Confining the equilibrium size of ¹Σ⁺ in two electrons on charges 3/2 and 3/4

Two electrons move in the continuum around fixed point charges: X(1) and X(2) are a distance R apart. In atomic units Ĥ = h₁ + h₂ + 1/r₁₂ + C/R, with h = −∇²/2 − (3/2)/r_X(1) − (3/4)/r_X(2). Here C/R is the centres' exact repulsion, so C is 1.125. The point group is C∞v, of whose rotations about the z axis only multiples of 45° are used to sort the states. E(R) is the lowest level in ¹Σ⁺ (totally symmetric). Where is its minimum?

Bounds are rounded outwards (lower ones down, upper ones up), and each chord's constant term comes from its rounded slope. Gaps and the percentage come from the printed numbers, and the gaps are rounded up.

At each size, h is replaced by certified lower bounds on its levels, and 1/r₁₂ by the smaller (Q r₁₂ Q)⁻¹ on a set Q of orbital pairs. That is Bazley's lower bound on E, and it also gives a ρ below the next level. A normalized ψ of K correlated Gaussians gives the upper bound λ, with residual r = (Ĥ − λ)ψ. For a shift c that makes Ĥ + c positive, (Ĥ − E)(Ĥ − ρ)/(Ĥ + c) ≥ 0. This weighted form of Temple's inequality puts E within the gap μ(ρ + c)/(ρ − λ) of λ, for a certified μ ≥ ⟨r|(Ĥ + c)⁻¹|r⟩, rounded up far enough to cover the rounding of λ. An uncertified scan with a small basis locates the well and guides the choice of sizes. At R = 1.4, where ρ = −1.114 and c = 5.997:

K | λ | weighted gap
8 | −1.717 | 0.0191·4.883/0.603 ≤ 0.155
16 | −1.7259 | 0.00331·4.883/0.6119 ≤ 0.0265
32 | −1.72720 | 0.000471·4.883/0.61320 ≤ 0.00376
64 | −1.727390 | 4.04×10⁻⁵·4.883/0.613390 ≤ 0.000322
128 | −1.7274045 | 3.30×10⁻⁶·4.883/0.6134045 ≤ 0.0000263
256 | −1.72740562 | 4.00×10⁻⁷·4.883/0.61340562 ≤ 0.00000319

The well's lowest upper bound is U = −1.72740562, at R = 1.4. Other sizes, each with its own c, can do with fewer Gaussians where they lie well above that:

R | Bazley | ρ | K | λ | weighted gap | best lower bound L | seconds
0.35 | −0.3167 | 0.672 | 8 | −0.263 | 0.0156·6.858/0.935 ≤ 0.115 | −0.3167 | 4.7
0.75 | −1.5635 | −0.736 | 16 | −1.5263 | 0.00286·5.564/0.7903 ≤ 0.0202 | −1.5465 | 4.4
1.1 | −1.7344 | −1.005 | 64 | −1.703873 | 3.46×10⁻⁵·4.973/0.698873 ≤ 0.000247 | −1.704120 | 7.2
1.26 | −1.7520 | −1.071 | 64 | −1.723299 | 3.83×10⁻⁵·4.837/0.652299 ≤ 0.000285 | −1.723584 | 7.7
1.34 | −1.7533 | −1.097 | 128 | −1.7267267 | 2.76×10⁻⁶·4.864/0.6297267 ≤ 0.0000214 | −1.7267481 | 12
1.373 | −1.7537 | −1.106 | 256 | −1.72727350 | 3.45×10⁻⁷·4.875/0.62127350 ≤ 0.00000271 | −1.72727621 | 38
1.388 | −1.7536 | −1.111 | 256 | −1.72737980 | 3.67×10⁻⁷·4.879/0.61637980 ≤ 0.00000291 | −1.72738271 | 30
1.394 | −1.7535 | −1.112 | 256 | −1.72739912 | 3.84×10⁻⁷·4.881/0.61539912 ≤ 0.00000305 | −1.72740217 | 25
1.4 | −1.7538 | −1.114 | 256 | −1.72740562 | 4.00×10⁻⁷·4.883/0.61340562 ≤ 0.00000319 | −1.72740881 | 30
1.406 | −1.7536 | −1.115 | 256 | −1.72739958 | 4.24×10⁻⁷·4.885/0.61239958 ≤ 0.00000339 | −1.72740297 | 30
1.412 | −1.7536 | −1.118 | 256 | −1.72738132 | 3.51×10⁻⁷·4.886/0.60938132 ≤ 0.00000282 | −1.72738414 | 31
1.427 | −1.7534 | −1.121 | 256 | −1.72728370 | 3.64×10⁻⁷·4.891/0.60628370 ≤ 0.00000294 | −1.72728664 | 33
1.46 | −1.7525 | −1.130 | 128 | −1.7268239 | 2.90×10⁻⁶·4.9/0.5968239 ≤ 0.0000239 | −1.7268478 | 12
1.54 | −1.7620 | −1.151 | 64 | −1.724508 | 3.76×10⁻⁵·4.719/0.573508 ≤ 0.000310 | −1.724818 | 7.2
1.72 | −1.7509 | −1.189 | 64 | −1.715037 | 4.07×10⁻⁵·4.757/0.526037 ≤ 0.000369 | −1.715406 | 7.6
2.15 | −1.7056 | −1.259 | 32 | −1.68248 | 0.000490·4.618/0.42348 ≤ 0.00535 | −1.68783 | 6.5
3.2 | −1.6470 | −1.375 | 32 | −1.61036 | 0.000471·3.974/0.23536 ≤ 0.00796 | −1.61832 | 5.9
5.5 | −1.5794 | −1.427 | 32 | −1.5375 | 0.000260·4.569/0.1105 ≤ 0.0108 | −1.5483 | 7.1
10 | −1.5305 | −1.420 | 32 | −1.50297 | 3.74×10⁻⁵·4.668/0.08297 ≤ 0.00211 | −1.50508 | 5.5

Scaling lengths by R turns R²Ĥ into a kinetic energy plus R times a fixed potential, so R²E is concave and lies above its chords. Between sizes a and b, R²(E − U) is therefore at least its own chord less |U|(R − a)(b − R). Give each size with L > U the reach w = R√((L − U)/|U|), rounded down. By Cauchy–Schwarz, E stays above U between two sizes whose reaches add up to more than the step between them:

R | L − U | w | w + next w, against the step
0.35 | 1.41070562 | 0.316 | 0.558 > 0.4
0.75 | 0.18090562 | 0.242 | 0.369 > 0.35
1.1 | 0.02328562 | 0.127 | 0.1862 > 0.16
1.26 | 0.00382162 | 0.0592 | 0.0853 > 0.08
1.34 | 0.00065752 | 0.0261 | 0.0379 > 0.033
1.373 | 0.00012941 | 0.0118 | 0.01685 > 0.015
1.388 | 0.00002291 | 0.00505 | 0.00702 > 0.006
1.394 | 0.00000345 | 0.00197 | —
1.4 | −0.00000319 | no reach | —
1.406 | 0.00000265 | 0.00174 | 0.00671 > 0.006
1.412 | 0.00002148 | 0.00497 | 0.01677 > 0.015
1.427 | 0.00011898 | 0.0118 | 0.038 > 0.033
1.46 | 0.00055782 | 0.0262 | 0.0858 > 0.08
1.54 | 0.00258762 | 0.0596 | 0.2026 > 0.18
1.72 | 0.01199962 | 0.143 | 0.468 > 0.43
2.15 | 0.03957562 | 0.325 | 1.129 > 1.05
3.2 | 0.10908562 | 0.804 | 2.574 > 2.3
5.5 | 0.17910562 | 1.77 | 5.35 > 4.5
10 | 0.22232562 | 3.58 | —

For small R, uniting the centres and dropping the electrons' repulsion (1s², charge 9/4) gives E ≥ −5.0625 + 1.125/R, which is at least −1.32 up to R = 0.3. Its reach there is 0.145, and 0.461 > 0.05 joins it to R = 0.35. Over R ≤ 10, then, E is lowest between R = 1.394 and 1.406 (±0.43%), which proves a local minimum. The chords there, rounded down to R²E ≥ 3.37422175 − 4.82853073R and 3.39753774 − 4.84518501R, keep E above −1.7274139 and −1.7274141, so that minimum is in [−1.7274141, −1.72740562]. Reaching R = 10 from there costs at least 0.22232562. Bazley's bounds alone first exceed U at R = 0.75 and 2.15, going outwards.